The transverse-field Ising model on a ring of 5 diamonds, at Γ = 1

With Pauli matrices on 15 sites, H = C − Γ Σ Xᵢ and C = Σ J ZᵢZⱼ over 25 bonds:
J = 2 on 1–2, 1–3, 1–14, 1–15, 2–4, 3–4, 4–5, 4–6, 5–7, 6–7, 7–8, 7–9, 8–10, 9–10, 10–11, 10–12, 11–13, 12–13, 13–14, 13–15
J = −1 on 2–3, 5–6, 8–9, 11–12, 14–15
Bound the lowest energy E₀.

Bounds are rounded outwards (lower ones down, upper ones up), and the values g(b) are rounded down before they are summed. Errors come from the printed bounds.

C is least, −45, in 2 configurations, such as {1,4,7,10,13} down. So −45 − 15×1 = −60 ≤ E₀ ≤ −45. Give each site half of its bonds' energy, of size at most ½Σ|J|. Xᵢ anticommutes with that, so E₀ ≥ −10×√(1² + 2.5²) − 5×√(1² + 4²) ≥ −47.542.

No off-diagonal element is positive, so E₀ ≥ min Hψ/ψ over configurations, for any ψ > 0 (Barta). Take ψ = r^(C/2) with r = 0.737. If flipping site i raises C by 2bᵢ, then Hψ/ψ = Σ g(bᵢ) with g(b) = −b/2 − 0.737ᵇ, which is at least −4.088 at b = 8, −2.718 at 5, −2.296 at 4, −1.901 at 3, −1.237 at 1, −1 at 0, −0.857 at −1, −0.999 at −3, −1.39 at −4, −2.099 at −5, −7.489 at −8. The worst configuration at 7 of the 29 values of C:
C | configurations | down spins of the worst | Hψ/ψ
−45 | 2 | {1,4,7,10,13} | 5g(8) + 10g(5) ≥ −47.62
−35 | 20 | {1,2,4,7,10,13} | 3g(8) + 8g(5) + 2g(4) + g(3) + g(−5) ≥ −42.6
−29 | 90 | {1,4,7,10} | 4g(8) + 6g(5) + 4g(1) + g(−8) ≥ −45.097
−11 | 1120 | {1,4,7,8} | 2g(8) + 4g(5) + g(4) + 2g(1) + 2g(−1) + 2g(−3) + g(−4) + g(−8) ≥ −36.409
−1 | 3200 | {1,4,5,8} | g(8) + 2g(5) + g(4) + g(3) + 2g(1) + g(0) + 2g(−1) + 2g(−3) + g(−4) + g(−5) + g(−8) ≥ −31.885
9 | 2560 | {1,2,5,8} | g(4) + 2g(3) + 2g(1) + 2g(0) + 2g(−1) + 2g(−3) + g(−4) + 2g(−5) + g(−8) ≥ −27.361
35 | 2 | {} | 10g(−3) + 5g(−8) ≥ −47.435
The other 22 values of C give at least −45.06, so Barta's bound is E₀ ≥ −47.62.

The eigenvector certifies −46.31297 ≤ E₀ ≤ −46.31296. It has mean X ≈ 0.18, and weight ≈ 0.89 on the 2 minima of C. Optimized Barta and Rayleigh bounds, with sizes counted after symmetry, and errors from that upper end relative to the 1.31296 that it gains below −45:
  log ψ ∝ C (1 parameter): −47.605 (98.4%) and −45.895 (32%)
  a weight per bond (2 parameters, 0.1 s): −46.534 (17%) and −45.962 (27%)
  + ZᵢZⱼ at distance 2 (4 parameters): −46.397 (6.4%) and −46.236 (5.9%)
  + all ZᵢZⱼ (8 parameters, 0.1 s): −46.361 (3.7%) and −46.294 (1.4%)
  + any function of each bᵢ (11 parameters, 0.2 s): −46.3190 (0.46%) and −46.3074 (0.42%)
Minimizing ⟨H⟩ subject only to ⟨O†O⟩ ≥ 0 needs no enumeration. It gives −46.503 (14%; 26 moments) with O spanned by 1 and single Paulis, −46.503 (14%; 52 moments) with bond ZZ too and −46.3152 (0.17%; 280 moments, 1 s) with all bond strings.

The two simple lower bounds at other fields, each retuned:
Γ | anticommutation ≥ | r | Barta ≥ | E₀ ≤
0.25 | −45.17 | 0.61 | −45.24 | −45.08
3 | −64.06 | 0.8583 | −63.40 | −57.00
10 | −156.93 | 0.9509 | −156.17 | −152.32